10 repelling beads joined by 12 springs

Classical beads a to j move in a plane. Each of the springs ab, ad, bc, cd, ce, cj, ef, fg, fi, fj, gh, hi has the energy r²/2, and each of the 45 pairs of beads adds −ln r, r being their distance. Springs can cross. Enclose the lowest energy E₀.

Bounds are rounded outwards (lower ones down, upper ones up), the best c down, and energies in other dimensions up. Unless stated otherwise, gaps come from the printed bounds.

For any w > 0, −ln r ≥ m(w) − wr²/2 with m = (1 + ln w)/2, and equality at w = 1/r². Giving each pair a weight w leaves Σ m(w) plus a quadratic form in the positions, with the matrix Ω = L − L(w), where L is the springs' graph Laplacian and L(w) that of the weights. So Ω ⪰ 0 proves E₀ ≥ Σ m(w).

Equal weights. The degrees are 2, 2, 4, 2, 2, 4, 2, 2, 2, 2, and det(λ − L) = λ(λ − 2)³(λ³ − 8λ² + 16λ − 4)(λ³ − 10λ² + 28λ − 20). Its lowest nonzero root, 0.2907, must cover the eigenvalue 10w of L(w), so w = 0.02907 and E₀ ≥ −57.11.

Paths. There are 12, 14, 8, 6, 4, 1 pairs at graph distances D = 1, 2, 3, 4, 5, 6. Try w = c/D². By Cauchy–Schwarz a pair's r² is at most D times the sum of r² along a shortest path, so it loads each spring there by c/D, shared equally among such paths. The loads, divided by c, are
ce cj ef fj: 1 + 3/2 + 3/3 + 3/4 + 2/5 + (1/2)/6 = 4.7333
bc cd fg fi: 1 + 3/2 + 2/3 + (5/2)/4 + 2/5 + (1/2)/6 = 4.275
ab ad gh hi: 1 + 1/2 + 1/3 + (1/2)/4 + 1/5 + (1/2)/6 = 2.2417
Loads up to 1 keep Ω ⪰ 0, so c ≈ 0.2113. The unrounded c gives m ≈ −0.2773, −0.9705, −1.3759, −1.6636, −1.8868, −2.0691 and E₀ ≥ −47.52. Testing Ω directly allows c = 0.248, for −43.92.

Free weights. E is convex in the Gram matrix of the beads, so its minimum in 9 dimensions is easy to find, and its unrounded distances give the best w, here rounded down.
pairs | D | r | w | m | r in 2D
ab ad gh hi | 1 | 1.376 | 0.528 | 0.18067 | 1.38
bc cd fg fi | 1 | 2.094 | 0.228 | −0.23920 | 2.09
ce cj ef fj | 1 | 2.230 | 0.201 | −0.30223 | 2.23
ac fh | 2 | 3.172 | 0.0993 | −0.65480 | 3.17
bd gi | 2 | 1.370 | 0.533 | 0.18538 | 1.37
be bj de dj eg ei gj ij | 2 | 4.223 | 0.056 | −0.94120 | 4.12–4.32
cf | 2 | 4.284 | 0.0544 | −0.95570 | 4.29
ej | 2 | 1.239 | 0.651 | 0.28538 | 1.23
ae aj eh hj | 3 | 5.350 | 0.0349 | −1.17763 | 5.35
bf cg ci df | 3 | 6.301 | 0.0251 | −1.34244 | 6.30
af ch | 4 | 7.456 | 0.0179 | −1.51148 | 7.46
bg bi dg di | 4 | 8.299 | 0.0145 | −1.61680 | 8.25–8.36
ag ai bh dh | 5 | 9.460 | 0.0111 | −1.75041 | 9.46
ah | 6 | 10.628 | 0.00885 | −1.86367 | 10.63
Ω has the diagonal 0.726, 0.534, 2.92, 0.534, 0.653, 2.92, 0.534, 0.726, 0.534, 0.653, and exact elimination finds only the positive pivots 0.726, 0.227, 0.701, 0.002, 0.178, 0.276, 0.03, 0.003, 0.0009. So E₀ ≥ −39.018. Weights of 14 digits (<0.01 s) give −38.9773, and with the best of 150 descents in 2D,
−38.9773 ≤ E₀ ≤ −38.9725.

Relative to the spring energy, which the virial theorem fixes at 22.5, the gap is 81% with equal weights, 38% with paths, 22% with the best c and 0.021% with free weights. The relaxed optimum spans 4 dimensions (numerically), with Σx² = 134, 0.938, 0.938, 0.767 along its principal axes. The trial has Σx² = 134, 2.63. Of the gap, from unrounded values, under 0.1% is the quadratic form Ω, and the tangents lose over 99.9%, led by the rows of be (95.4%) and bg (3.9%). The best energies found in 1D (−37.5284) and in 3D (−38.9770) obey the same bound.